Weighted clusters for the spin-1 bilinear-biquadratic model on the pendant-spin NiAs net, J = (1, 1, 1), b = −0.5

Spins 1 sit on the infinite NiAs net with one extra site hanging from every site. Its 3D cell has eight sites (A1, A2, B1, B2, C1, C2, D1, D2), and B1(−1,0,0) is B1 shifted by (−1,0,0) cells. Each cell's 16 bonds form three symmetry classes:
class 1, J₁ = 1: A1–B1, A1–B1(−1,0,0), A1–B1(0,1,0), A1–B2, A1–B2(1,0,0), A1–B2(0,−1,0), A2–B1, A2–B1(−1,0,0), A2–B1(0,1,0), A2–B2(0,0,1), A2–B2(1,0,1), A2–B2(0,−1,1) (making a connected net)
class 2, J₂ = 1: A1–C2, A2–C1 (to the pendant sites, making dimers)
class 3, J₃ = 1: B1–D2, B2–D1 (to the pendant sites, making dimers)
H = Σ J [Sᵢ·Sⱼ + b (Sᵢ·Sⱼ)²] counts each bond once, with b = −0.5 and ħ = 1. Bound the ground-state energy per site, e.

Bounds are rounded outwards (lower ones down, upper ones up). Unless stated otherwise, gaps and percentages come from the printed numbers.

Let c₁, c₂, c₃ be the means of ⟨S·S⟩ over each class and q₁, q₂, q₃ those of ⟨(S·S)²⟩ over each class. Then e = 1.5 c₁ + 0.25 c₂ + 0.25 c₃ − 0.75 q₁ − 0.125 q₂ − 0.125 q₃. One bond has S·S = −2, −1, 1 at total spin 0, 1, 2, with levels −4, −1.5, 0.5. Term by term, e ≥ −2 × 4 = −8.0000.

Any state bounds e from above. These repeat a unit along the given cell vectors, perhaps with commuting or disjoint gates on top, so that interval arithmetic can evaluate them on the infinite lattice.
optimized unit | repeated by | e ≤
eight unentangled spins | (1,0,0) (0,1,0) (0,0,1) | −4 + 10⁻⁶
three 8-site clusters | (1,2,−1) (1,0,0) (0,1,1) | −4.1885
three 8-site clusters joined by four 3-site gates | (1,2,−1) (1,0,0) (0,1,1) | −4.2312

For Anderson's cluster bound, spread one cell's total couplings, 12 for c₁, 2 for c₂, 2 for c₃, −6 for q₁, −1 for q₂ and −1 for q₃, over the matching terms in a cluster, to make an operator W. Averaged over its symmetry copies, ⟨W⟩ = 8e in the ground state, so e ≥ λ/8 for its lowest eigenvalue λ. The weights can be tuned, and other terms added with weights that cancel over equivalent places, since neither changes that average. These are four of 11 clusters tried with tuned weights, each the best trade-off of bound and simplicity in its size range, except III, picked as a weaker contrast:
I, a class-1 bond with three of its twelve neighbours: A1, B1, A2, C2, D2
II, a class-1 bond with six of its twelve neighbours: A1, B1, C2, B2(1,0,0), B2(0,−1,0), A1(1,0,0), A1(0,−1,0), D2
III, a class-1 square with four of its 20 neighbours: A1, B1, A1(1,0,0), B2(1,0,0), D2, D1(1,0,0), C2, C2(1,0,0)
IV, a class-1 bond with eight of its twelve neighbours: A1, B1, C2, B2(1,0,0), B2(0,−1,0), A1(1,0,0), A1(0,−1,0), D2, B1(−1,0,0), B1(0,1,0)

The table has certified lower bounds on e, with the number of free weights in brackets. The gap is from a row's best bound to the best trial state's energy, relative to 2.8979, that state's depth below the infinite-temperature energy −4/3.
cluster | sites | bonds by class | equal weights | tuned weights | added pair terms | added four-site terms | gap | seconds
I | 5 | 2+1+1 | −5.4135 | −5.3736 (2) | −5.3599 (4) | −5.3599 (5) | 39% | 0.1
II | 8 | 7+1+1 | −5.1135 | −4.8305 (6) | −4.8271 (12) | −4.8265 (34) | 21% | 15
III | 8 | 4+2+2 | −5.0620 | none free | none free | none free | 29% | 0.1
IV | 10 | 9+1+1 | −4.8922 | −4.6421 (8) | −4.6050 (24) | not run | 13% | 30
On IV, tuned weights close 38% of the gap from −4.8922 and added pair terms 5.6%.

Number the sites of IV from 1 to 10. Each row's terms share its weight evenly.
for | terms | equal weight | mean in a ground state of that W | tuned weight
c₁ | 1–2 | 4/3 | −0.833 | 3.9
c₁ | 1–4, 1–5 | 8/3 | −0.898 | 3.4
c₁ | 1–9, 1–10 | 8/3 | −1.120 | 3.2
c₁ | 2–6, 2–7 | 8/3 | −0.913 | 2.2
c₁ | 4–6, 5–7 | 8/3 | −1.700 | −0.7
c₂ | 1–3 | 2 | −1.381 | 2
c₃ | 2–8 | 2 | −1.643 | 2
q₁ | 1–2 | −2/3 | 1.914 | −0.9
q₁ | 1–4, 1–5 | −4/3 | 1.991 | −1.7
q₁ | 1–9, 1–10 | −4/3 | 2.221 | −1.9
q₁ | 2–6, 2–7 | −4/3 | 2.033 | −1
q₁ | 4–6, 5–7 | −4/3 | 3.227 | −0.5
q₂ | 1–3 | −1 | 2.607 | −1
q₃ | 2–8 | −1 | 3.114 | −1
Equal weights let c₁ be −1.700 on 4–6 but −0.833 on the equivalent 1–2. Tuning gives these two terms the weights −0.35 and 3.9, and both means become −1.129 in a mixture of the tuned W's lowest states. For total Sᶻ = 0, 1, 2, 3, 4, W's lowest levels are −37.1367, −37.1367, −37.1367, −36.7073, −36.1637, and no other sector goes below the least of them. With these rounded weights, interval Cholesky factorization proves W ≥ −37.1368, so e ≥ −4.6421.

That optimum still tells apart operators that the lattice makes equivalent. Added terms equalize the sets (a) and (b) in turn, each the best of up to four tried, using four of the 16 further free weights.
set | added terms | mean just before its turn | weight
(a) | S·S on 2–9, 2–10 | 0.906 | −2.99
(a) | S·S on 4–5 | 0.989 | 1.73
(a) | S·S on 9–10 | 0.995 | 1.26
(b) | S·S on 2–3 | 0.927 | −2.44
(b) | S·S on 3–4, 3–5 | 0.980 | −1.13
(b) | S·S on 3–9, 3–10 | 0.977 | 3.57
The 14 earlier weights are now 2.88, 4.37, 4.3, 0.72, −0.27, 2, 2, −1.33, −1.49, −1.49, −1.48, −0.21, −1, −1. With this rounding, W ≥ −36.8606, so e ≥ −4.6076, a gain of 0.0345. With unrounded weights, the two steps bring 72% and 28% of the gain. The table's −4.6050 comes from a separate certificate, with all 24 free weights tuned to seven decimals.

The best lower bound is the table's entry for IV with added pair terms, whose certificate isn't printed. So −4.6050 ≤ e ≤ −4.2312, which is 0.2312 to 0.6050 below the unentangled state's −4.
uncertified mean | optimum of cluster IV | best trial state | difference × coefficient in e
c₁ | −1.1274 | −0.9895 | 0.2069
c₂ | −1.1862 | −1.2754 | −0.0223
c₃ | −1.4112 | −1.2738 | 0.0344
q₁ | 2.2042 | 2.0167 | 0.1406
q₂ | 2.2791 | 2.3900 | −0.0139
q₃ | 2.6114 | 2.3876 | 0.0280
The last column adds up to 0.3737, which differs from cluster IV's gap of 0.3738 owing to rounding.

Retuning cluster II, without added terms, at other values of b gives these bounds, beside some of its uncertified means:
b | e ≥ | q₁ | q₂ | q₃
−1.1 | −7.6993 | 2.41 | 2.41 | 2.41
−0.9 | −6.7371 | 2.40 | 2.40 | 2.40
−0.7 | −5.7804 | 2.38 | 2.38 | 2.38
−0.3 | −3.8892 | 2.34 | 2.34 | 2.34
−0.1 | −2.9594 | 2.31 | 2.31 | 2.31
0.3 | −1.1546 | 2.19 | 2.18 | 2.18
Used as a trial state at another b, the original ground state has energy e + (1.5 q₁ + 0.25 q₂ + 0.25 q₃)(b + 0.5), which can't be below that row's bound. Since e ≤ −4.2312, b = 0.3 gives 1.5 q₁ + 0.25 q₂ + 0.25 q₃ ≥ (−1.1546 + 4.2312)/0.8 ≥ 3.845 and b = −1.1 gives 1.5 q₁ + 0.25 q₂ + 0.25 q₃ ≤ (−7.6993 + 4.2312)/(−0.6) ≤ 5.781.